Certifying the spin gap of an open chain of 9 sites in the Hubbard model

The nine sites have one orbital each, and the eight bonds are 1–2–…–9. The Hamiltonian is H = −t Σ hᵢⱼ + U Σ nᵢ↑nᵢ↓, where hᵢⱼ = Σσ (c†ᵢσ cⱼσ + h.c.) hops along a bond. Here t = 1 and U = 6, so energies are in units of t.

For six electrons in this finite lattice model, E(S) is the lowest energy with total spin S. Which spin lies lowest, and by how much?

Bounds are rounded outwards (lower ones down, upper ones up). Gaps and percentages come from the rounded numbers.

The one-electron levels are ±1.902, ±1.618, ±1.176, ±0.618 and 0, so six free electrons close a shell below a gap of 0.558. Site by site, the frontier orbitals are (0.36, 0.43, 0.14, −0.26, −0.45, −0.26, 0.14, 0.43, 0.36) at −1.176 and (0.43, 0.26, −0.26, −0.43, 0, 0.43, 0.26, −0.26, −0.43) at −0.618.

S | multiplets | free electrons | E(S) ≤ (numerical eigenvector)
0 | 2,520 | −9.39 | −6.332
1 | 3,402 | −8.83 | −6.132
2 | 1,050 | −7.22 | −5.543
3 | 84 | −4.70 | −4.695

The trial states suggest Δ = E(1) − E(0) ≈ 0.200, but a positive lower bound on Δ needs a lower bound on E(1) above −6.332. We minimize ⟨H⟩ over moments for which ⟨A†B⟩ is a positive semidefinite matrix, and verify the dual solution in interval arithmetic. The sector enters as ⟨A†Z⟩ = 0 for Z = Σnᵢ − 6 and the total Sᶻ − S and S⁺, which annihilate a multiplet's top state. Moments are averaged over the symmetry (1↔9, 2↔8, 3↔7, 4↔6). Rung 0 draws A and B from 1, cᵢσ, nᵢ, nᵢ↑nᵢ↓, cᵢ↑cᵢ↓ and the spins Sᵢ, and each later rung adds a family, all together with adjoints, spin-rotated images and i ↔ j.

rung | added | moments | seconds | E(0) ≥ | E(1) ≥ | Δ ≥ | Δ ≤
0 | – | 146 and 263 | 0.1 | −9.392 | −8.834 | −2.502 | 3.260
1 | nᵢ↓cᵢ↑ on the 9 sites | 202 and 375 | 0.2 | −7.608 | −7.304 | −0.972 | 1.476
2 | Sᶻᵢcⱼ↑ + S⁻ᵢcⱼ↓ on the 8 bonds | 371 and 723 | 0.5 | −6.697 | −6.504 | −0.172 | 0.565
3 | Sᶻᵢcₖ↑ + S⁻ᵢcₖ↓ on the 7 pairs i, k two bonds apart | 590 and 1207 | 1.3 | −6.624 | −6.440 | −0.108 | 0.492
4 | c†c and cc on all 36 pairs (the D, Q and G conditions) | 1391 and 3394 | 30 | −6.549 | −6.320 | 0.012 | 0.417
5 | nᵢcⱼ↑ on the 8 bonds | 1659 and 3943 | 36 | −6.503 | −6.266 | 0.066 | 0.371
6 | Sᵢ×Sⱼ on the 8 bonds | 1786 and 4484 | 47 | −6.492 | −6.256 | 0.076 | 0.360

Rung 4 is the first to prove Δ > 0, and the last bracket is 142% as wide as the expected gap. For the other spins, rung 2 without the condition on S⁺ gives E(S) ≥ −5.872 for all S ≥ 2. So the ground state is a singlet, and these bounds put every other spin at least 0.076 higher. The differences of each rung's two lower bounds, 0.304, 0.193, 0.184, 0.229, 0.237 and 0.236 from rung 1 on, are only estimates. At rung 3, a rotation-invariant mixture with only ⟨S²⟩ ≥ 2 has 590 moments and gives E(1) ≥ −6.626, a loss of 0.186. Keeping Sᶻ = 1 but dropping the condition on S⁺ gives −6.440, with no loss at these digits.

Some uncertified moments at rung 6, beside the symmetry-averaged trial states', are:

moment | S = 0, optimum | S = 0, trial | S = 1, optimum | S = 1, trial
⟨Sᶻ₁⟩ | 0.000 | 0.000 | 0.228 | 0.242
⟨Sᶻ₂⟩ | 0.000 | 0.000 | 0.096 | 0.081
⟨Sᶻ₃⟩ | 0.000 | 0.000 | 0.031 | 0.002
⟨Sᶻ₄⟩ | 0.000 | 0.000 | 0.100 | 0.123
⟨Sᶻ₅⟩ | 0.000 | 0.000 | 0.091 | 0.104
⟨h₁₂⟩ | 1.020 | 1.051 | 0.936 | 0.956
⟨h₂₃⟩ | 0.970 | 0.989 | 0.880 | 0.894
⟨h₃₄⟩ | 0.859 | 0.781 | 0.922 | 0.928
⟨h₄₅⟩ | 0.943 | 0.970 | 0.878 | 0.841
electrons per orbital at −1.618 | 1.699 | 1.713 | 1.678 | 1.714
electrons per orbital at −1.176 | 1.539 | 1.619 | 1.017 | 0.978
electrons per orbital at −0.618 | 0.397 | 0.260 | 0.896 | 0.913
electrons per orbital at 0.000 | 0.218 | 0.184 | 0.257 | 0.195

For other values of U the first rungs give these lower bounds on Δ.

U | E(0) ≤ | E(1) ≤ | difference | rung 1 | rung 2 | rung 3
−8 | −26.366 | −20.966 | 5.400 | 3.913 | 4.422 | 4.637
−2 | −12.125 | −11.051 | 1.074 | 0.642 | 0.798 | 0.856
1 | −8.473 | −8.035 | 0.438 | 0.316 | 0.391 | 0.404
2 | −7.781 | −7.422 | 0.359 | −0.004 | 0.230 | 0.263
4 | −6.868 | −6.608 | 0.260 | −0.586 | −0.013 | 0.041
8 | −5.995 | −5.834 | 0.161 | −1.223 | −0.278 | −0.208
16 | −5.394 | −5.305 | 0.089 | −1.676 | −0.490 | −0.408